When does a Dirac level dive? Critical couplings of the softened Coulomb field 1/(4 + √(r² + 16))

In the continuum in three dimensions (ħ = c = 1, unit mass), the radial Dirac equations are G′ + κG/r = (1 + E − V)F and F′ − κF/r = (1 − E + V)G. Here V = −ζf, with f = 1/(4 + √(r² + 16)). For κ = −1, 1 and −2, bound the ζ at which the lowest level reaches the lower continuum, E = −1. Errors are relative to that ζ.

Bounds are rounded outwards (lower ones down, upper ones up). Errors come from the printed numbers.

At E = −1, eliminating F leaves the form ∫[(G′ + κG/r)²/(ζf) + (2 − ζf)G²] dr, which is positive until the level dives. Completing the square with any y(r) gives ζ ≥ inf L, where L = (2 + y′ − 2κy/r)/((1 + y²)f). Setting the form to zero for a trial G, with averages in G², gives ζ ≤ (1 + √(1 + PK))/P, with P = ⟨f⟩ and K = ⟨(G′/G + κ/r)²/f⟩. From a simple start, and with coefficients from convex optimization, each step adds the term that does best and can be rounded and proved in interval arithmetic, with near ties going to the shorter formula. A few of the others, picked by rank, are compared with it, using unrounded and uncertified optima. The tables give L at a few radii, the lower bound's error, and the time to round and prove it. Errors are measured from the middle of a validated node count's interval.

Take κ = −1.
1. With y = 0.2, L = (2 + 0.4/r)/(1.04f) ≥ 17.91, tightest at r ≈ 1.9.
2. Adding r/√(100 + r²) removes 99% of the error. That gain would be 97% as large with r/(100 + r²) and 51% with r/(2 + r). With y = 0.005 + 1.1405r/√(100 + r²), y′ + 2y/r = 0.01/r + 2.281(150 + r²)/(100 + r²)^(3/2) and L ≥ 18.8067, tightest at r ≈ 1.6 and 4.6.
3. Adding r/√(4 + r²) removes 73% of the error. That gain would be 98% as large with e^(−0.2r) and 65% with r/(100 + r²). The constant drops out. With y = 1.127r/√(100 + r²) + 0.0102r/√(4 + r²), y′ + 2y/r = 2.254(150 + r²)/(100 + r²)^(3/2) + 0.0204(6 + r²)/(4 + r²)^(3/2) and L ≥ 18.8131, tightest at r ≈ 1.8 and 4.1.
4. Adding r/(4 + r²) removes 34% of the error. That gain would be 83% as large with r/√(1 + r²) and under 1% with √r. With y = 1.11r/√(100 + r²) + 0.0198r/√(4 + r²) − 0.0144r/(4 + r²), y′ + 2y/r = 2.22(150 + r²)/(100 + r²)^(3/2) + 0.0396(6 + r²)/(4 + r²)^(3/2) − 0.0144(12 + r²)/(4 + r²)² and L ≥ 18.8139, tightest at r ≈ 1.6 and 3.6.
A node count gives 18.81544 < ζ < 18.81545.
step | L(0.5) | L(1.3) | L(2.2) | L(3.4) | L(5) | error | time
1 | 21.62 | 18.21 | 17.97 | 18.83 | 20.81 | 4.8% | 10 ms
2 | 18.8925 | 18.8091 | 18.8110 | 18.8142 | 18.8089 | 0.046% | 60 ms
3 | 18.8238 | 18.8147 | 18.8139 | 18.8144 | 18.8220 | 0.012% | 0.1 s
4 | 18.8150 | 18.8141 | 18.8144 | 18.8140 | 18.8310 | 0.0082% | 0.2 s
G = r e^(−0.6r) has P ≈ 0.113857 and K = ⟨0.6²/f⟩ ≈ 3.18797, so ζ ≤ 19.04 (1.2%). G = r e^(−0.11r²) has P ≈ 0.114764 and K = ⟨(0.22r)²/f⟩ ≈ 3.03269, so ζ ≤ 18.831 (0.083%).

Take κ = 1.
1. With y = −0.2, L = (2 + 0.4/r)/(1.04f) ≥ 17.9, tightest at r ≈ 1.9.
2. Adding 1/√r removes 96% of the error. That gain would be 98% as large with r/(1 + r). With y = 1.12 − 2.14/√r, y′ − 2y/r = −2.24/r + 5.35/r^(3/2) and L ≥ 20.26, tightest at r ≈ 1.3 and 3.3.
3. Adding r/√(4 + r²) removes 71% of the error. That gain would be 60% as large with r/(0.25 + r²). With y = 2.3 − 2.98/√r − 0.8305r/√(4 + r²), y′ − 2y/r = −4.6/r + 7.45/r^(3/2) + 1.661(2 + r²)/(4 + r²)^(3/2) and L ≥ 20.336, tightest at r ≈ 1.8 and 4.1.
A node count gives 20.3669 < ζ < 20.3670.
step | L(0.7) | L(1.7) | L(2.8) | L(4.1) | L(6) | error | time
1 | 19.9 | 17.9 | 18.3 | 19.6 | 22.3 | 12% | 10 ms
2 | 20.85 | 20.32 | 20.29 | 20.33 | 21.04 | 0.53% | 0.1 s
3 | 20.595 | 20.338 | 20.360 | 20.337 | 20.515 | 0.15% | 0.2 s
G = r² e^(−0.77r) has P ≈ 0.108985 and K = ⟨(3/r − 0.77)²/f⟩ ≈ 4.90671, so ζ ≤ 20.55 (0.90%). G = r³ e^(−1.1r) has P ≈ 0.109509 and K = ⟨(4/r − 1.1)²/f⟩ ≈ 4.73606, so ζ ≤ 20.385 (0.089%).

Take κ = −2.
1. With y = 0.3, L = (2 + 1.2/r)/(1.09f) ≥ 19.79, tightest at r ≈ 2.8.
2. Adding r/√(100 + r²) removes 99% of the error. That gain would be 96% as large with e^(−0.1r). With y = 0.007 + 1.1102r/√(100 + r²), y′ + 4y/r = 0.028/r + 4.4408(125 + r²)/(100 + r²)^(3/2) and L ≥ 20.5978, tightest at r ≈ 2.2 and 4.5.
3. Adding r e^(−2r) removes 50% of the error. That gain would be 98% as large with e^(−0.1r). With y = 0.0074 + 1.108r/√(100 + r²) − 0.0249r e^(−2r), y′ + 4y/r = 0.0296/r + 4.432(125 + r²)/(100 + r²)^(3/2) + 0.0249(2r − 5)e^(−2r) and L ≥ 20.6007, tightest at r ≈ 2.2 and 4.3.
A node count gives 20.60364 < ζ < 20.60365.
step | L(1) | L(2) | L(3) | L(4.3) | L(6) | error | time
1 | 23.85 | 20.21 | 19.82 | 20.64 | 22.63 | 3.9% | 20 ms
2 | 20.6664 | 20.5987 | 20.6006 | 20.5982 | 20.6312 | 0.028% | 70 ms
3 | 20.6044 | 20.6011 | 20.6021 | 20.6009 | 20.6391 | 0.014% | 0.2 s
G = r² e^(−0.77r) has P ≈ 0.108985 and K = ⟨0.77²/f⟩ ≈ 5.49287, so ζ ≤ 20.78 (0.86%). G = r³ e^(−1.1r) has P ≈ 0.109509 and K = ⟨(1/r − 1.1)²/f⟩ ≈ 5.32541, so ζ ≤ 20.622 (0.089%).

The local and trial bounds alone prove that κ = −1 dives before κ = 1, and prove that κ = 1 dives before κ = −2.